Ising model on the ABC-stacked triangular lattice, with J₁, J₂, W and h

The infinite ABC-stacked triangular lattice consists of the integer points (x, y, z) with x − y ≡ z mod 3, with metric R² = x² + xy + y² + 4z². Each site has a spin σ = ±1, and H = Σ J σᵢσⱼ + Σ W σᵢσⱼσₖ − Σ h σᵢ, counting each pair once, with couplings labelled by symmetry class. W acts on every image of the equilateral triangle (2,−1,0), (0,0,0), (1,1,0) (2 per site).

class | R² | example | pairs per site
1 | 3 | (0,0,0) to (1,1,0) | 3
2 | 5 | (0,0,0) to (1,0,1) | 3

Bound the ground-state energy per site, E₀, for (J₁, J₂, W, h) = (3, 1, −1, 16), (2, 1, −1, 1) and (6, 5, −1, 27).

With spatial averages M = ⟨σ⟩, C = ⟨σᵢσⱼ⟩ and T = ⟨σᵢσⱼσₖ⟩, the energy per site is E = 3J₁C₁ + 3J₂C₂ + 2WT − hM. An inequality that holds in every state of a small cluster can be averaged over all the cluster's symmetry images. That makes it a linear constraint on these moments in any configuration, periodic or not. Below, a, b, c, … are the values on a cluster's sites, in order, and brackets give the classes of their pairs. Each step adds a constraint that the last optimum violates, and minimizes E again. The steps were picked from a wider search, with the final certificate known.

For (3, 1, −1, 16), E = −16M + 9C₁ + 3C₂ − 2T. Term by term, E ≥ −30 at the moments (M, C₁, C₂, T) = (1, −1, −1, 1).
On the pair a (0,0,0), b (1,1,0) [in class 1], L₁ = ⟨(1−a)(1−b)⟩ = 1 − 2M + C₁ ≥ 0. It was −2 at the last optimum; now linear programming gives E ≥ −14 at (0, −1, −1, 1).
On the triangle a (0,0,0), b (1,1,0), c (1,0,1) [ab in class 1; ac, bc in 2], ⟨(a+b+c)²⟩ = 3 + 2C₁ + 4C₂ ≥ 1, as the sum is odd, so L₂ = 1 + C₁ + 2C₂ ≥ 0. It was −2; now E ≥ −12 at (1, 1, −1, 1).
On (0,0,0), (1,0,1) [in class 2], L₃ = ⟨(1−a)(1−b)⟩ = 1 − 2M + C₂ ≥ 0. It was −2; now E ≥ −34/3 at (1/3, −1/3, −1/3, 1).
On (2,−1,0), (0,0,0), (1,1,0) [all pairs in class 1; abc in T], L₄ = ⟨(1−a)(1−b)(1−c)⟩ = 1 − 3M + 3C₁ − T ≥ 0. It was −2; now E ≥ −22/3 at (1/3, −1/3, −1/3, −1).
On the tetrahedron a (2,−1,0), b (0,0,0), c (1,1,0), d (1,0,1) [ab, ac, bc in 1; ad, bd, cd in 2], ⟨(a+b+c+d−1)²⟩ = 5 − 8M + 6C₁ + 6C₂ ≥ 1, so L₅ = 2 − 4M + 3C₁ + 3C₂ ≥ 0. It was −4/3; now E ≥ −7 at (1/2, 0, 0, −1/2).
The certificate is E + 7 = (9/4)L₁ + (9/4)L₃ + 2L₄ + (1/4)L₅, in which no term is negative. From above, a search of periodic cells suggests σ = −1 only at (0,0,0), with periods (2,0,−1), (2,−2,1), (0,2,1) (4-site cell). Per cell 6 of 12 and 6 of 12 pairs are antiparallel, which matches the optimum, so E₀ = −7.
Relative to the ordering energy (a uniformly random configuration’s energy minus this one’s), 7, the gap went 329%, 100%, 71%, 62%, 4.8%, 0, and dropping one constraint reopens it to 14% (L₁), 43% (L₃), 43% (L₄) or 4.8% (L₅). As T = −1/2 + (15/8)L₁ − (9/8)L₃ − L₄ + (3/8)L₅, any configuration within ε of E₀ has −1/2 − (1/2)ε ≤ T ≤ −1/2 + (3/2)ε.

For (2, 1, −1, 1), E = −M + 6C₁ + 3C₂ − 2T. With L₁ to L₅, E ≥ −7 at (−1, −1, 0, 1).
On (2,−1,0), (0,0,0), (1,1,0) [all pairs in class 1], (a+b+c)² ≥ 1 gives L₆ = 1 + 3C₁ ≥ 0. It was −2; now E ≥ −14/3 at (−1/3, −1/3, −1/3, 1).
On the sites of L₅, ⟨(a+b+c+d+1)²⟩ = 5 + 8M + 6C₁ + 6C₂ ≥ 1, so L₇ = 2 + 4M + 3C₁ + 3C₂ ≥ 0. It was −4/3; now E ≥ −42/11 at (−1/11, −1/11, −5/11, 1).
On the tetrahedron a (2,−1,0), b (0,0,0), c (1,1,0), d (1,0,1), add these lines, whose means follow the arrows:
  2d + a + b + c → 5M
  ab + ac + bc → 3C₁
  2(ad + bd + cd) → 6C₂
  −abc → −T
Over 2⁴ states the least sum is −3, so L₈ = 3 + 5M + 3C₁ + 6C₂ − T ≥ 0. It was −16/11; now E ≥ −10/3 at (−1/3, −1/3, 1/9, 1).
The certificate is E + 10/3 = (4/3)L₄ + (1/3)L₇ + (1/3)L₈ + (1/3)(1 − T). Take σ = +1 only where y ≡ 0 mod 3 (3-site cell). Per cell 6 of 9 and 4 of 9 pairs are antiparallel, which matches the optimum, so E₀ = −10/3.
Relative to the ordering energy, 10/3, the gap went 110%, 40%, 15%, 0, and dropping one constraint reopens it to 43% (L₄) or 15% (L₈). Dropping just L₇ costs nothing. For general couplings the multipliers are (3J₁ + J₂ + h)/6 on L₄, (3J₁ − 4J₂ − h)/3 on L₇, (7J₂ + h − 3J₁)/6 on L₈ and (−4J₂ − 6W − h)/3 on (1 − T). Varying h alone, the proof holds for −1 ≤ h ≤ 2. Above 2 the structure is beaten by σ = −1 only where y ≡ 0 mod 2 (2-site cell), with moments (0, −1/3, −1/3, 0).

For (6, 5, −1, 27), E = −27M + 18C₁ + 15C₂ − 2T. With L₁ to L₈, E ≥ −64/5 at (1/5, 1/5, −3/5, 1).
On a (0,0,0), b (1,1,0), c (−1,2,0), d (1,0,1), e (0,2,1), add:
  −(a + b + c) − 2(d + e) → −7M
  2de + ab + bc − ac → 3C₁
  2(ad + bd + be + ce) → 8C₂
  −abc → −T
Over 2⁵ states the least sum is −5, so L₉ = 5 − 7M + 3C₁ + 8C₂ − T ≥ 0. It was −8/5; now E ≥ −38/3 at (1/3, 1/9, −1/3, 1/3).
The certificate is E + 38/3 = (7/3)L₃ + (23/12)L₄ + 4L₅ + (1/12)L₉. Take σ = −1 only where 4x + 2y − z ≡ 0 mod 9 (3-site cell). Per cell 4 of 9 and 6 of 9 pairs are antiparallel, which matches the optimum, so E₀ = −38/3.
Relative to the ordering energy, 38/3, the gap went 1.1%, 0, and dropping one constraint reopens it to 11% (L₃), 22% (L₄), 42% (L₅) or 1.1% (L₉). The simpler choice of σ = −1 only where y ≡ 0 mod 2 (2-site cell) has moments (0, −1/3, −1/3, 0), so the certificate's nonzero terms are L₃ = 2/3 and L₉ = 4/3, and it lies (7/3)·(2/3) + (1/12)·(4/3) = 5/3 above the lower bound.

The searches whose results were kept took 0.5 s.